The best order of 5 unequal ions in a linear harmonic trap

5 classical particles move on the x axis: 4 of kind A (charge q = 2, trap energy x²) and 1 of kind B (charge q = 3, trap energy 1.5x²). A pair at distance r adds qq′/r. Find the order in the ground state, and enclose its energy E₀.

Bounds, including the cost of other orders, are rounded outwards (lower ones down, upper ones up), and the closest rival's energy down and its slack up. Percentages come from the printed bounds.

Clusters first. Write each trap energy as kx²/2. The k total 11, so Lagrange's identity bounds the trap energy below by Σ_pairs kk′r²/22, and each pair can be minimized alone.
pair | number | energy | best r | minimum
AA | 6 | (2/11)r² + 4/r | 2.224 | 2.6979
AB | 4 | (3/11)r² + 6/r | 2.224 | 4.0468
So E₀ ≥ 32.37. The sum of a triple's three such pair energies has the minimum (certified as below) AAA 9.030 (×4), ABA 11.897 (×6). Each pair lies in 3 triples, and dividing the total by 3 gives E₀ ≥ 35.83. The 5 clusters of 4, divided by 3, give 38.60.

In a fixed order each pair energy is convex in x′ − x, so it lies above its tangent at trial positions, a constant force qq′/r². The particles then decouple. With G the net force on one from the others, minimizing kx²/2 − Gx gives E ≥ E_trial − Σ (kx − G)²/(2k) for that whole order. Take AABAA at −2.33, −1.18, 0, 1.18, 2.33. For each later particle, a row gives the distance, the pair energy and the force on that particle.
A₁ | 1.15, 3.4783, 3.025 | 2.33, 2.5751, 1.105 | 3.51, 1.1396, 0.325 | 4.66, 0.8584, 0.184
A₂ | 1.18, 5.0847, 4.309 | 2.36, 1.6949, 0.718 | 3.51, 1.1396, 0.325
B₃ | 1.18, 5.0847, 4.309 | 2.33, 2.5751, 1.105
A₄ | 1.15, 3.4783, 3.025
particle | G | kx | slack
A₁ | −4.639 | −4.66 | 0.00011
A₂ | −2.327 | −2.36 | 0.00027
B₃ | 0 | 0 | 0
A₄ | 2.327 | 2.36 | 0.00027
A₅ | 4.639 | 4.66 | 0.00011
The rows' pair energies sum to 8.0514 + 7.9192 + 7.6598 + 3.4783, and the trap adds 13.6426. The minimum for AABAA is therefore in [40.7505, 40.7514].

trial for AABAA | lower | upper | gap/E₀
equal spacing 1.2 from −2.4, matched to the equilibrium | 40.66 | 40.79 | 0.32%
equilibrium rounded to 0.1 | 40.57 | 40.78 | 0.52%
equilibrium rounded to 0.01 | 40.75055 | 40.75132 | 0.0019%
equilibrium rounded to 0.001 | 40.751041 | 40.751111 | 0.00017%
Measured from the final upper bound, the cluster bounds leave 21%, 12% and 5.3%.

The closest rival, AAABA, taken at −2.34, −1.2, −0.19, 0.97, 2.29, has the unbalanced forces 0.003, −0.046, 0.057, −0.073, 0.029, so it can't go below its energy less its slack, 40.855 − 0.003 = 40.852. Certifying all 3 orders (up to reflection) at their equilibria, in interval arithmetic, took under 0.01 s.
rank | order | spacings | E, at least
1 | AABAA | 1.15, 1.18, 1.18, 1.15 | 40.751103
2 | AAABA | 1.14, 1.01, 1.16, 1.33 | 40.855
3 | AAAAB | 1.13, 1.00, 0.99, 1.24 | 41.225
The first equilibrium's energy is at most 40.751104. So 40.751103 ≤ E₀ ≤ 40.751104, and the ground state is AABAA. Any inequivalent order costs at least 0.10 more, about 0.25% of E₀.